Rydberg blockade on a 7×2 array, at detuning Δ = 2

14 atoms sit on a square grid of spacing 1:
  1  2
  3  4
  5  6
  7  8
  9 10
 11 12
 13 14
A radius of 1.6 blockades 31 pairs. No such pair may be doubly excited. In units of half the Rabi frequency, H = −Σ σˣᵢ − Δk on the allowed configurations, where k counts excited atoms and Δ = 2. Bound the lowest energy E₀.

Bounds, including those on Hψ/ψ, ⟨k⟩ and the cliques' levels, are rounded outwards (lower ones down, upper ones up). Widths come from the printed bounds.

Keeping the blockade only inside the cliques {1,2,3,4}, {5,6}, {7,8,9,10}, {11,12,13,14} enlarges the space, which can only lower the energy. Each clique is then a superatom whose drive grows as √size, with lowest level −(2 + √(4 + 4×4))/2 > −3.237 and −(2 + √(4 + 4×2))/2 > −2.733, so E₀ ≥ −3×3.237 − 2.733 = −12.444.

Off-diagonal elements are ≤ 0, so E₀ ≥ min Hψ/ψ for any ψ > 0 (Barta). The N(k) configurations with k excitations leave at most F(k) atoms free to be excited. Take ψ = 0.89ᵏ. Then Hψ/ψ (last column) is lowest for an excited set that leaves the most free:
k | N | such a set | its free atoms | F | −k/0.89 − 2k − 0.89F ≥
0 | 1 | {} | {1…14} | 14 | −12.46
1 | 14 | {1} | {5…14} | 10 | −12.03
2 | 60 | {1,5} | {9…14} | 6 | −11.59
3 | 80 | {1,5,9} | {13,14} | 2 | −11.16
4 | 16 | {1,5,9,13} | {} | 0 | −12.5
So this ψ gives E₀ ≥ −12.50. From above, ψ = 0.95ᵏ weights the rows by N×0.9025ᵏ ≈ 1, 12.6, 48.9, 58.8, 10.6. The unrounded weights give ⟨k⟩ ≥ 2.495, so E₀ ≤ −(2 + 2/0.95)⟨k⟩ ≤ −10.24.

Now let ψ be any function of k. Barta gives E₀ ≥ −11.63 if every ratio r(k) = ψ(k+1)/ψ(k) has F(k)r(k) ≤ 11.63 − 2k − k/r(k−1). Rounding each down:
  r(0) = 11.63/14 → 0.8307
  r(1) = (11.63 − 2 − 1/0.8307)/10 → 0.8426
  r(2) = (11.63 − 4 − 2/0.8426)/6 → 0.876
  r(3) = (11.63 − 6 − 3/0.876)/2 → 1.1026
and finally 11.63 − 8 − 4/1.1026 ≈ 0.0022 ≥ 0. This is a tridiagonal eigenproblem with squared off-diagonals (k+1)F(k) = 14, 20, 18, 8. Rayleigh's upper bound replaces F(k) by its mean (k+1)N(k+1)/N(k), giving 14, 2²×60/14 ≈ 17.1, 3²×80/60 ≈ 12.0, 4²×16/80 ≈ 3.20.

Or each excited atom brings its own factor:
atoms | neighbours | factor | true occupation ≈
1, 2, 13, 14 | 1: {2,3,4} | 1.07 | 0.38
3, 4, 11, 12 | 3: {1,2,4,5,6} | 0.52 | 0.01
5, 6, 9, 10 | 5: {3,4,6,7,8} | 1.07 | 0.37
7, 8 | 7: {5,6,8,9,10} | 0.52 | 0.01
Of the 171 configurations, none is worse than the first of these three:
  {3,7,11} excited, none free: −6 − 3/0.52 ≥ −11.770
  {1,5,9,13} excited, none free: −8 − 4/1.07 ≥ −11.739
  none excited, all free: −8×1.07 − 6×0.52 ≥ −11.680
So E₀ ≥ −11.770, against −12.50 with one factor.

Barta's and Rayleigh's bounds, each optimized separately, with parameters counted after symmetry and widths relative to the 3.0284 that driving provably gains below −8:
  ψ(k), from the two tridiagonal eigenvalues (4 parameters): [−11.6293, −10.3833], 41%
  a factor per excited atom (4 parameters): [−11.7276, −11.0195], 23%
  × a function of k (7 parameters): [−11.2928, −11.0226], 8.9%
  × a factor per free atom (10 parameters): [−11.0621, −11.0277], 1.1%
  eigenvector (all 171 configurations): [−11.0285, −11.0284]

Eigenvectors also give E₀ ≥ −10.2886 at Δ = 1.75 and −11.8023 at 2.25. By concavity in Δ, the ground state's ⟨k⟩ lies between 4(11.0284 − 10.2886) = 2.9592 and 4(11.8023 − 11.0284) = 3.0956.